²²Ne in the p1/2–s1/2–d5/2 shell model with a Gaussian force, spin 3

²²Ne is modelled as four protons and six neutrons outside an inert ¹²C core, in the finite basis of the orbits 0p1/2, 1s1/2 and 0d5/2 at ε = 0, 3.1 and 3.9 MeV. They interact only through the force v exp(−r₁₂²/(0.6 b)²), for oscillator orbitals of length b, with v = −72, −48, 0 and 0 MeV in triplet-even, singlet-even, triplet-odd and singlet-odd states. Bound E, the lowest of the 981 levels with spin I = 3 and either parity.

After allowing for any numerical error, bounds are rounded outwards (lower ones down, upper ones up). Gaps come from the printed numbers.

Diagonal elements of the interaction V, in MeV:
p1/2–p1/2, J = 0, 1: −1.00, −1.79
p1/2–s1/2, J = 0, 1: −1.97, −1.32 (T = 0) and 0, −0.44 (T = 1)
p1/2–d5/2, J = 2, 3: −2.09, −1.46 (T = 0) and −0.01, −0.72 (T = 1)
s1/2–s1/2, J = 0, 1: −1.35, −2.02
s1/2–d5/2, J = 2, 3: −0.57, −1.43 (T = 0) and −0.57, 0 (T = 1)
d5/2–d5/2, J = 0…5: −1.64, −1.37, −0.44, −0.88, −0.22, −1.63
Between J = 0 pairs in p1/2, s1/2, d5/2, V ≈ [−1.00, −0.37, −1.09; −0.37, −1.35, −0.53; −1.09, −0.53, −1.64].

Average over all determinants of protons (p1/2)² (s1/2)², neutrons (p1/2)² (s1/2)² (d5/2)². Pair counts times means of the unrounded V, isospin 0 then 1, are 3·(−1.793) + 3·(−1.001) for p1/2–p1/2, 4·(−1.480) + 12·(−0.329) for p1/2–s1/2, 2·(−1.723) + 6·(−0.424) for p1/2–d5/2, 3·(−2.020) + 3·(−1.346) for s1/2–s1/2, 2·(−1.073) + 6·(−0.238) for s1/2–d5/2 and 1·(−0.385) for d5/2–d5/2. With Σε = 20.2, this centroid, taken without regard to spin, is −18.10.

H is the sum over 45 pairs of V + (ε₁ + ε₂)/9, whose lowest eigenvalues, with their (J, T), are at least −2.391 (1⁺, 0), −2.237 (0⁺, 1), −1.654 (2⁻, 0), −1.630 (0⁻, 0) and −1.289 (1⁺, 0). So E ≥ 45·(−2.391) ≥ −107.60. By Yang's bound one pair state holds at most 10·12/(2·20) = 3 pairs, so filling the multiplets gives E ≥ 9·(−2.391) + 9·(−2.237) + 15·(−1.654) + 3·(−1.630) + 9·(−1.289) ≥ −82.96.

Minimizing ⟨H⟩ over two-body density matrices that obey necessary conditions gives a lower bound. Coupled to good angular momentum, the matrix has 30 entries, with ⟨I²⟩ = 12 (which fixes the spin only on average) and ⟨T²⟩ ≥ 2. D, Q and G require ⟨O†O⟩ ≥ 0 for O = aa, a†a† and a†a, and T1 and T2 require ⟨O†O + OO†⟩ ≥ 0 for a†a†a† and a†a†a, in blocks labelled by the rank, parity and isospin of O. Where a row's optimum clearly violates a block not yet imposed, one is named. The last row gives up isospin averaging, to fix exactly Z = 4 valence protons.
conditions | blocks, largest size | E ≥ | gap | violated eigenvalue | time
D | 16, 3 | −82.38 | 2313% | G(1⁺, 0): −7.7 | 20 ms
DQ | 32, 3 | −72.36 | 1954% | G(0⁻, 0): −4.0 | 30 ms
DG | 36, 3 | −23.05 | 187% | Q(1⁺, 0): −0.084 | 30 ms
DQG | 52, 3 | −22.88 | 181% | T2(3/2⁺, 1/2): −0.19 | 40 ms
+T1 | 75, 8 | −22.11 | 153% | T2(3/2⁺, 1/2): −0.11 | 70 ms
+T2 | 102, 24 | −20.77 | 105% | – | 0.2 s
+sharp Z | 110, 48 | −20.03 | 78% | – | 0.8 s
From above, diagonalization in the better parity sector (1,808 states, 0.3 s) gives −17.84. So −20.03 ≤ E ≤ −17.84 MeV, with the lower bound from the +sharp Z row, whose own certificate isn't printed. Gaps to that upper bound are shares of 2.79 MeV, the depth of V's lowest eigenvalue.

In the trial state, the DQG certificate's squares make up its gap of 5.04 MeV (G 65%, D 30%, Q 5%). Of its 20 G blocks, these matter most. Listed, from unrounded values, are the lowest eigenvalue at the DQ optimum, the MeV lost if the block is dropped, its squares' value in the trial state, and the main transitions in its leading square.
block | eigenvalue | loss | value | transitions
(1⁺, 0) | −4.00 | 0.69 | 0.40 | 68% p1/2→p1/2, 16% d5/2→d5/2, 16% s1/2→s1/2
(1⁺, 1) | −1.77 | 0.69 | 1.26 | 44% p1/2→p1/2, 34% s1/2→s1/2, 22% d5/2→d5/2
(3⁺, 0) | −2.40 | 0.61 | 0.86 | 48% d5/2→d5/2, 48% d5/2→s1/2
(3⁻, 0) | −2.40 | 0.38 | 0.23 | 90% d5/2→p1/2, 10% p1/2→d5/2
(2⁺, 0) | −2.40 | 0.12 | 0.20 | 76% d5/2→s1/2, 21% s1/2→d5/2
(0⁻, 1) | −1.00 | 0.11 | 0.10 | 91% s1/2→p1/2, 9% p1/2→s1/2
(1⁻, 0) | −4.00 | 0.087 | 0.07 | 91% s1/2→p1/2, 9% p1/2→s1/2
(2⁻, 0) | −2.40 | 0.086 | 0.04 | 98% d5/2→p1/2

The orbits' occupations (uncertified), and the number of pairs in the fullest J = 0 isotriplet:
optimum | p1/2 | s1/2 | d5/2 | pairs
DQ | 2.00 | 2.00 | 6.00 | 29.20
DQG | 3.73 | 2.74 | 3.53 | 3.14
+T1 | 3.84 | 2.41 | 3.75 | 3.26
+T2 | 3.88 | 3.31 | 2.81 | 2.97
diagonalization | 3.93 | 2.57 | 3.50 | 2.95

With ⟨H⟩ ≤ −17.84 added, the last rung proves that the lowest state has, on average, 3.13 to 4.00 nucleons in p1/2, 0.33 to 4.00 in s1/2 and 1.99 to 5.77 in d5/2.